Smearing bounds for an electron gas in four bands

Point charges Z fill space on a rigid background of charge density −3/(4πr_s³), with Coulomb forces, in Hartree units. We bound the ground-state energy per particle, ε, at r_s = 0.3, 1, 10 and 60.

Species | Fixed share | Z | Principal masses | Statistics
A | 0.2 | 1 | 1 | Fermi, eight flavours
B | 0.4 | 1 | 3, 3, 60 | Fermi, twelve flavours
C | 0.1 | 1 | 5, 5, 25 | Fermi, twelve flavours
D | 0.3 | 1 | 8 | Fermi, twelve flavours

Bounds are rounded outwards (lower ones down, upper ones up) unless marked ≈, and each species' trial energy is rounded up. Gaps come from the printed numbers.

Following Lieb and Narnhofer, smear each charge over a radius R, with a share Q(y) of it within yR. By Newton's theorem that lowers the repulsion, and with the self-energies Z²α/R added the electrostatic energy is positive. Here α = (1 + ∫₀¹Q²/y² dy)/2. The background costs ZβR²/(2r_s³) more, with β = ∫₀¹y² dQ. The best R = r_s∛(Zα/β) bounds the potential energy by −cZ^(5/3)/r_s, where c = (3/2)∛(α²β).

(a) The density ∝ y²(1 + 2y)(1 − y²) has Q = (84/59)y⁵ + (140/59)y⁶ − (60/59)y⁷ − (105/59)y⁸, so Q²/y² = (7056/3481)y⁸ + (23520/3481)y⁹ + (9520/3481)y¹⁰ − (34440/3481)y¹¹ − (25800/3481)y¹² + (12600/3481)y¹³ + (11025/3481)y¹⁴. Then 2α = 1 + 784/3481 + 2352/3481 + 9520/38291 − 2870/3481 − 25800/45253 + 900/3481 + 735/3481 = 609586/497783, and β = 60/59 + 105/59 − 140/177 − 84/59 = 103/177. So ∛(α/β) = 1.017 and c ≤ 0.9031.

(b) The density ∝ (1 + 5y)(1 − y³) has Q = (28/59)y³ + (105/59)y⁴ − (14/59)y⁶ − (60/59)y⁷, so Q²/y² = (784/3481)y⁴ + (5880/3481)y⁵ + (11025/3481)y⁶ − (784/3481)y⁷ − (6300/3481)y⁸ − (12600/3481)y⁹ + (196/3481)y¹⁰ + (1680/3481)y¹¹ + (3600/3481)y¹². Then 2α = 1 + 784/17405 + 980/3481 + 1575/3481 − 98/3481 − 700/3481 − 1260/3481 + 196/38291 + 140/3481 + 3600/45253 = 3267222/2488915, and β = 84/295 + 70/59 − 21/118 − 140/177 = 889/1770. So ∛(α/β) = 1.093 and c ≤ 0.9006.

(c) The density ∝ (1 + 5y²)(1 − y²)²/y has Q = (4/3)y² + 2y⁴ − 4y⁶ + (5/3)y⁸, so Q²/y² = (16/9)y² + (16/3)y⁴ − (20/3)y⁶ − (104/9)y⁸ + (68/3)y¹⁰ − (40/3)y¹² + (25/9)y¹⁴. Then 2α = 1 + 16/27 + 16/15 − 20/21 − 104/81 + 68/33 − 40/39 + 5/27 = 666112/405405, and β = 2/3 + 4/3 − 3 + 4/3 = 1/3. So ∛(α/β) = 1.351 and c ≤ 0.9123.

The uniform ball has α = β = 3/5 and c = 9/10, the best of these. Ideal Fermi seas, with the masses' geometric mean, bound the kinetic energy by (0.2 × 0.14996 + 0.4 × 0.022309 + 0.1 × 0.0084324 + 0.3 × 0.018746)/r_s² ≈ 0.045383/r_s². From above, fermions take the best of a Fermi sea, a polarized one and a polarized determinant of Gaussians on a bcc lattice. The species are either mixed but independent, or apart in neutral domains, and the table has each one's energy per particle.

r_s | 0.3 | 1 | 10 | 60
ε ≥, (a) | −2.507 | −0.8578 | −0.08986 | −0.01504
ε ≥, (b) | −2.498 | −0.8553 | −0.08961 | −0.01500
ε ≥, (c) | −2.537 | −0.8670 | −0.09078 | −0.01520
ε ≥, uniform balls | −2.496 | −0.8547 | −0.08955 | −0.01499
A mixed | 1.104 (sea) | −0.0188 (sea) | −0.03128 (crystal) | −0.00728 (crystal)
B mixed | −0.270 (sea) | −0.2393 (polarized) | −0.05168 (crystal) | −0.01002 (crystal)
C mixed | −0.354 (polarized) | −0.2351 (crystal) | −0.03583 (crystal) | −0.00653 (crystal)
D mixed | −0.354 (sea) | −0.3112 (crystal) | −0.05078 (crystal) | −0.00937 (crystal)
ε ≤, mixed | −0.028 | −0.2163 | −0.04574 | −0.00892
A apart | 3.911 (sea) | 0.1499 (sea) | −0.04255 (crystal) | −0.01170 (crystal)
B apart | −0.247 (sea) | −0.2681 (polarized) | −0.06696 (crystal) | −0.01339 (crystal)
C apart | −0.360 (sea) | −0.3412 (polarized) | −0.07142 (crystal) | −0.01369 (crystal)
D apart | −0.375 (sea) | −0.3662 (crystal) | −0.07279 (crystal) | −0.01379 (crystal)
ε ≤, apart | 0.535 | −0.2212 | −0.06427 | −0.01320
best gap/(0.9/r_s) | 82% | 70% | 28% | 12%